Stretching zero-point energy of 2,3-pentadiene

Consider the 8 bonds to hydrogen of 2,3-pentadiene (SMILES CC=C=CC), leaving out all other motion: 1 and 2 are C–H (1.104 Å, a = 1.95 Å⁻¹); 3 and 4 are C–H (1.104 Å, a = 1.95 Å⁻¹); 5 and 6 are C–H (1.100 Å, a = 1.93 Å⁻¹); 7 and 8 are C–H (1.100 Å, a = 1.95 Å⁻¹). With Δrᵢ a bond's extension and aᵢ its Morse parameter, let xᵢ = aᵢΔrᵢ ∈ ℝ, pᵢ = −i∂/∂xᵢ and yᵢ = 1 − exp(−xᵢ). Wilson's kinetic matrix and B3LYP/def2-SVP force constants, rounded and without couplings under 0.4%, give symmetric matrices g and f. In cm⁻¹, H = p·gp + y·fy, with

p·gp = 68.9(p₁² + p₂² + p₃² + p₄² + p₇² + p₈²) + 67.5(p₅² + p₆²) − 3.1(p₁p₃ + p₂p₄) − 3.3(p₁p₅ + p₂p₆ + p₃p₅ + p₄p₆),
y·fy = 34300(y₁² + y₂² + y₃² + y₄²) + 36200(y₅² + y₆²) + 35300(y₇² + y₈²) + 530(y₁y₃ + y₂y₄) + 280(y₁y₅ + y₂y₆).

Bound its lowest eigenvalue E. All claims are about this model, not about experiment.

Bounds, including any figure marked "at least", are rounded outwards (lower ones down, upper ones up); within lower bounds, ε and d·η/2 are rounded up, and the bonds' energies down. The percentages below come from the printed numbers.

Uncoupled, each bond would be a Morse oscillator with energy √(gᵢᵢfᵢᵢ) − gᵢᵢ/4, in all 2·1520.0681 + 2·1520.0681 + 2·1546.2949 + 2·1542.3166 = 12257.4954. Since |2gᵢⱼpᵢpⱼ| ≤ ε(gᵢᵢpᵢ² + gⱼⱼpⱼ²) for ε = |gᵢⱼ|/√(gᵢᵢgⱼⱼ), and likewise for f, paying for the cross terms leaves the shares (0.952, 0.952, 0.952, 0.952, 0.95, 0.95, 1, 1) of the gᵢᵢ and (0.988, 0.988, 0.992, 0.992, 0.996, 0.996, 1, 1) of the fᵢᵢ. So E ≥ 2·1474.51 + 2·1477.53 + 2·1504.5 + 2·1542.31 = 11997.7, and with one quantum in bond 1 the next level is at least 14848.35.

Completing a square with any vector field F(x) gives p·gp ≥ div F − F·g⁻¹F. Take F = N(y − η) for a matrix N with diagonal d, so that div F = Σdᵢ(1 − yᵢ), and put η = f⁻¹d/2. What remains is a quadratic form, and

E ≥ tr N − d·η/2 whenever f − Nᵀg⁻¹N ⪰ 0.

For N = diag(1509.6, 1509.6, 1506.6, 1506.6, 1528.1, 1528.1, 1559.5, 1559.5) that matrix has the pivots 1190, 1190, 1110, 1110, 4.75, 4.75, 1.88, 1.88, and E ≥ 12207.6 − 132.25. The choice N = √(gf) makes the matrix vanish. Its trace is half the sum of the harmonic frequencies 3026.6, 3026.6, 3096.7, 3096.7, 3119.1, 3119.1, 3150.4, 3150.4, which before their rounding is at least 12392.806. It has d = (1536.96, 1536.96, 1537.00, 1537.00, 1562.90, 1562.90, 1559.54, 1559.54) and η = (0.0221, 0.0221, 0.0222, 0.0222, 0.0215, 0.0215, 0.0221, 0.0221), whose unrounded values give d·η/2 ≤ 136.265.

From above, take the product of exp(−bᵢ(1 − mᵢ)xᵢ + bᵢyᵢ), with b = (22.31, 22.31, 22.31, 22.31, 23.16, 23.16, 22.63, 22.63) and means ⟨y⟩ = m = (0.0221, 0.0221, 0.0222, 0.0222, 0.0215, 0.0215, 0.0221, 0.0221). Its energy is 6060.66 (kinetic) + 6061.58 (variances) + 136.05 (m·fm). Ritz's method multiplies it by polynomials in y. Each distance below is to the best opposite bound, 12256.554784 or 12256.554786, relative to the anharmonic correction 136.265.

method | bound | distance | time
N diagonal | ≥ 12075.35 | 133% | 30 ms
N on bonds that meet (20 entries) | ≥ 12256.541 | 0.010% | 30 ms
N full (64 entries) | ≥ 12256.541 | 0.010% | 8 ms
degree 0 (1 function) | ≤ 12258.3 | 1.3% | 40 ms
degree 2 (45 functions) | ≤ 12256.582 | 0.020% | 50 ms
degree 4 (495 functions) | ≤ 12256.554834 | 3.7×10⁻⁵% | 60 ms
degree 6 (3003 functions) | ≤ 12256.554786 | 1.5×10⁻⁶% | 100 ms

Temple's inequality, with the variance 0.003003 at degree 6 and the next level's bound 14848.35, gives E ≥ 12256.554784. That beats the full N. So 12256.554784 ≤ E ≤ 12256.554786 for 2,3-pentadiene, and the uncoupled value is too high by at least 0.94.

Forcing some entries of N to zero, and maximizing its trace again, shows what the 5 kinds of pair with the largest |NᵢⱼNⱼᵢ| are worth; the loss is the fall in the lower bound. Couplings are relative to the geometric mean of the diagonal, and the correlation of the y's is the Ritz state's.

pairs | bonds | in g | in f | correlation | loss
(3,5) (4,6) | C–H, C–H | −0.024 | 0 | −0.012 | 74
(1,5) (2,6) | C–H, C–H | −0.024 | 0.004 | −0.014 | 62
(1,3) (2,4) | C–H, C–H | −0.022 | 0.008 | −0.015 | 45
(5,6) | C–H, C–H | 0 | 0 | 0.000 | <0.3
(3,6) (4,5) | C–H, C–H | 0 | 0 | 0.000 | <0.3

For other masses, recalculate the full N, and the Ritz value at degree 6 with b and m adapted to the new g. A deuteron on bond 1 makes g₁₁ = 37.12 and 11855.185 ≤ E ≤ 11855.200. A deuteron on bond 3 makes g₃₃ = 37.12 and 11855.231 ≤ E ≤ 11855.247. A deuteron on bond 5 makes g₅₅ = 36.37 and 11848.274 ≤ E ≤ 11848.290. A deuteron on bond 7 makes g₇₇ = 37.12 and 11849.643 ≤ E ≤ 11849.658. In this model deuterium therefore prefers bond 5 (C–H), by at least 1.3 cm⁻¹.

Gaps and ratios use the printed bounds unless stated. Intermediate decimals and uncertified values are each rounded from full precision. The final lower bound is from Temple's inequality.